Density-matrix bounds for phosphaethene (H₂CPH) as it twists about C–P, (4e, 4o)

The model geometry is planar Cs, with these bond lengths in Å: C–P 1.67; C–H1 1.09; C–H2 1.09; P–H3 1.43. Angles: H1–C–P 119°, H2–C–P 125°, H3–P–C 97°. Dihedral: H1–C–P–H3 180°. From there the two halves turn rigidly about C–P, until the dihedral H1–C–P–H3 is θ = 180°, 160°, 140°, 125°, 110°, 100° and 90°. At each point H is the Coulomb Hamiltonian of 4 electrons in the 4 natural orbitals of a singlet CASSCF/cc-pVDZ solution, with 10 inner orbitals kept full. This finite model is defined by its integrals in double precision, and its lower bounds say nothing about the continuum.

Orbitals at 180° (main atomic weights):
1: σ(C–P); P 3p 43%, C 2p 38%
2: π(C–P); P 3p 50%, C 2p 49%
3: π*(C–P); C 2p 51%, P 3p 49%
4: σ*(C–P); P 3p 43%, C 2p 23%, C 2s 19%

E(θ) is H's lowest singlet eigenvalue, in millihartree (mEh) from −380.308 hartree. The correlation energy will mean its depth below the restricted Hartree–Fock solution of H that is reached from Φ, the closed-shell determinant of these orbitals with most weight in that state. How do the lower bounds hold up along this path, and do MP2 or coupled cluster fall below them?

Energy bounds are rounded outwards (lower ones down, upper ones up), and MP2, CCSD and CCSD(T) energies towards E. The bounds' gaps, and the percentages that follow, come from the printed numbers, and are rounded up where marked ≤.

⟨H⟩ is linear in the one- and two-electron density matrices (the moments), so its minimum under conditions that every state obeys is a lower bound, here certified in interval arithmetic. The minimizing moments are called the optimum. With annihilators a, occupations n = a†a and their total N, ⟨B†B⟩ ≥ 0 for any linear combination B of monomials aa (D), a†a† (Q) or a†a (G). For aaa (T1) or a†aa (T2), the three-electron terms cancel in ⟨B†B + BB†⟩ ≥ 0. The moments are spin-invariant, and obey the sum rules ⟨X(N − 4)⟩ = ⟨XS_z⟩ = 0 for X = 1 or a†a.

Full CI gives the trial state Ψ, which is numerically exact, so the gaps below are the lower bounds' own slack.
θ | natural occupations | weight of Φ | correlation energy | E ≤
180° | 1.98 1.91 0.09 0.02 | 0.94 | 54.2 | −54.741
160° | 1.98 1.90 0.10 0.02 | 0.94 | 54.8 | −48.723
140° | 1.98 1.88 0.12 0.02 | 0.93 | 56.8 | −31.044
125° | 1.98 1.85 0.15 0.02 | 0.92 | 60.0 | −10.963
110° | 1.98 1.76 0.24 0.02 | 0.87 | 66.1 | 13.216
100° | 1.98 1.57 0.43 0.02 | 0.78 | 75.9 | 29.053
90° | 1.98 1.01 0.99 0.02 | 0.50 | 109 | 37.162

Lower bounds, with each gap as a share of the correlation energy:
θ | DQ | DQG | DQG+T1 | DQG+T1+T2
180° | −162.0 (198%) | −56.195 (2.7%) | −55.270 (0.98%) | −54.778 (0.068%)
160° | −155.6 (195%) | −50.220 (2.7%) | −49.245 (0.95%) | −48.757 (0.062%)
140° | −136.4 (185%) | −32.696 (2.9%) | −31.535 (0.86%) | −31.072 (0.049%)
125° | −113.3 (171%) | −12.845 (3.1%) | −11.389 (0.71%) | −10.985 (0.037%)
110° | −83.5 (146%) | 11.04 (3.3%) | 12.945 (0.41%) | 13.199 (0.026%)
100° | −58.6 (115%) | 27.200 (2.4%) | 28.932 (0.16%) | 29.044 (0.012%)
90° | −39.6 (70%) | 35.494 (1.5%) | 37.161 (≤ 0.00092%) | 37.161 (≤ 0.00092%)
mean seconds | 0.04 | 0.07 | 0.08 | 0.2

Next is the DQG optimum, uncertified. An eigenvalue is the least value of a condition's mean square over B with coefficients of norm 1 (– if above −10⁻⁵).
θ | DQG gap | largest difference from Ψ's occupations | T1 eigenvalue | T2 eigenvalue | gap closed by T1
180° | 1.454 | 0.0060 | −0.0033 | −0.0054 | 64%
160° | 1.497 | 0.0065 | −0.0034 | −0.0056 | 65%
140° | 1.652 | 0.0081 | −0.0040 | −0.0067 | 70%
125° | 1.882 | 0.0093 | −0.0041 | −0.0072 | 77%
110° | 2.176 | 0.0068 | −0.0037 | −0.0065 | 88%
100° | 1.853 | 0.0064 | −0.0028 | −0.0049 | 93%
90° | 1.668 | 0.0024 | −0.0048 | −0.0079 | 99.9%

At 180°, Ψ has the leading weights |2200⟩ 0.943, |2020⟩ 0.039, |1111⟩ 0.012 (digits are occupations of that point's natural orbitals, in order). The DQG optimum violates T1, for example on orbitals 1 [σ(C–P)], 2 [π(C–P)], 3 [π*(C–P)] and 4 [σ*(C–P)]. Take B₁ = a₄↑a₃↑a₂↓ and B₂ = a₄↓a₄↑a₁↑ (braces are anticommutators).
rounded mean of | Ψ | DQG
{B₁†, B₁} = n₂↓n₃↑n₄↑ + (1−n₂↓)(1−n₃↑)(1−n₄↑) = 1 − n₂↓ − n₃↑ − n₄↑ + n₂↓n₃↑ + n₂↓n₄↑ + n₃↑n₄↑ | 0.0029 | 0.0016
{B₂†, B₂} = n₁↑n₄↑n₄↓ + (1−n₁↑)(1−n₄↑)(1−n₄↓) | 0.0006 | 0.0001
{B₁†, B₂} = −[n₄↑ + (1−n₄↑)]a†₂↓a†₃↑a₄↓a₁↑ = −a†₂↓a†₃↑a₄↓a₁↑ | −0.0013 | −0.0019
In the last column the cross term's size exceeds the Cauchy–Schwarz limit √(0.0016×0.0001) = 0.0004. For B = B₁ + B₂, ⟨B†B + BB†⟩ = 0.0016 + 0.0001 − 2×0.0019 = −0.0021, against 0.0009 in Ψ. Alone, this 2×2 block gives E ≥ −56.115, closing 5.5% of the gap.

At 110°, where the DQG gap is largest in mEh, Ψ has the leading weights |2200⟩ 0.873, |2020⟩ 0.112, |1111⟩ 0.0093. The DQG optimum violates T1, for example on orbitals 2 [π(C–P)], 3 [π*(C–P)] and 4 [σ*(C–P)]. Take B₁ = a₄↓a₃↑a₂↑ and B₂ = a₄↑a₃↑a₂↓.
rounded mean of | Ψ | DQG
{B₁†, B₁} = n₂↑n₃↑n₄↓ + (1−n₂↑)(1−n₃↑)(1−n₄↓) = 1 − n₂↑ − n₃↑ − n₄↓ + n₂↑n₃↑ + n₂↑n₄↓ + n₃↑n₄↓ | 0.0021 | 0.0009
{B₂†, B₂} = n₂↓n₃↑n₄↑ + (1−n₂↓)(1−n₃↑)(1−n₄↑) | 0.0011 | −0.0006
{B₁†, B₂} = [n₃↑ + (1−n₃↑)]a†₂↑a†₄↓a₄↑a₂↓ = a†₂↑a†₄↓a₄↑a₂↓ | 0.0015 | 0.0023
The last column's −0.0006 for B₂ is already impossible, and the cross term makes it worse. For B = B₁ − B₂, ⟨B†B + BB†⟩ = 0.0009 − 0.0006 − 2×0.0023 = −0.0043, against 0.0002 in Ψ. Alone, this 2×2 block gives E ≥ 11.434, closing 18% of the gap.

At 90°, Ψ has the leading weights |2200⟩ 0.502, |2020⟩ 0.488, |1111⟩ 0.0052. The DQG optimum violates T1, for example on orbitals 1 [σ(C–P)], 2, 3 [nonbonding] and 4 [σ*(C–P)]. Take B₁ = a₃↓a₃↑a₁↑ and B₂ = a₄↓a₃↑a₂↑.
rounded mean of | Ψ | DQG
{B₁†, B₁} = n₁↑n₃↑n₃↓ + (1−n₁↑)(1−n₃↑)(1−n₃↓) = 1 − n₁↑ − n₃↑ − n₃↓ + n₁↑n₃↑ + n₁↑n₃↓ + n₃↑n₃↓ | 0.4905 | 0.4914
{B₂†, B₂} = n₂↑n₃↑n₄↓ + (1−n₂↑)(1−n₃↑)(1−n₄↓) | 0.0034 | 0.0000
{B₁†, B₂} = [n₃↑ + (1−n₃↑)]a†₁↑a†₃↓a₄↓a₂↑ = a†₁↑a†₃↓a₄↓a₂↑ | 0.0311 | 0.0304
In the last column B₂ has a mean square of about zero, which by Cauchy–Schwarz leaves no room for such a cross term. For B = B₁ − 10B₂, ⟨B†B + BB†⟩ = 0.4914 + 100×0.0000 − 20×0.0304 = −0.1166, against 0.2085 in Ψ. Alone, this 2×2 block gives E ≥ 35.951, closing 27% of the gap.

MP2, CCSD (iterated from the CISD amplitudes) and CCSD(T) are floating-point values for the same H, on the restricted Hartree–Fock solution that Φ relaxes to. A value below a lower bound is marked with the first rung that shows it. Unmarked values lie above E.
θ | HOMO–LUMO gap (hartree) | MP2 | CCSD | CCSD(T)
180° | 0.51 | −41.2 | −54.45 | −54.49
160° | 0.50 | −34.7 | −48.42 | −48.47
140° | 0.47 | −15.5 | −30.72 | −30.77
125° | 0.43 | 7.3 | −10.61 | −10.67
110° | 0.38 | 37.8 | 13.61 | 13.52
100° | 0.32 | 65.4 | 29.41 | 29.228
90° | 0.26 | 108.3 | 36.81 < DQG+T1 | 36.04 < DQG+T1
CCSD is below this H's exact energy at 90°, by at least 37.161 − 36.81 = 0.351 mEh (0.32% of the correlation energy). CCSD(T) is below this H's exact energy at 90°, by at least 37.161 − 36.04 = 1.121 mEh (1.0% of the correlation energy).

One point's lower bound and another's upper bound enclose E(90°) − E(180°), which the trial energies put at 91.903.
conditions | at least | at most | width over that
DQG | 35.494 − (−54.741) = 90.235 | 37.162 − (−56.195) = 93.357 | 3.4%
DQG+T1 | 37.161 − (−54.741) = 91.902 | 37.162 − (−55.270) = 92.432 | 0.58%
DQG+T1+T2 | 37.161 − (−54.741) = 91.902 | 37.162 − (−54.778) = 91.94 | 0.041%
DQG proves that 180° is the lowest of these points in this orbital space, whereas DQ cannot rule out 160°, 140°, 125°, 110° or 100°.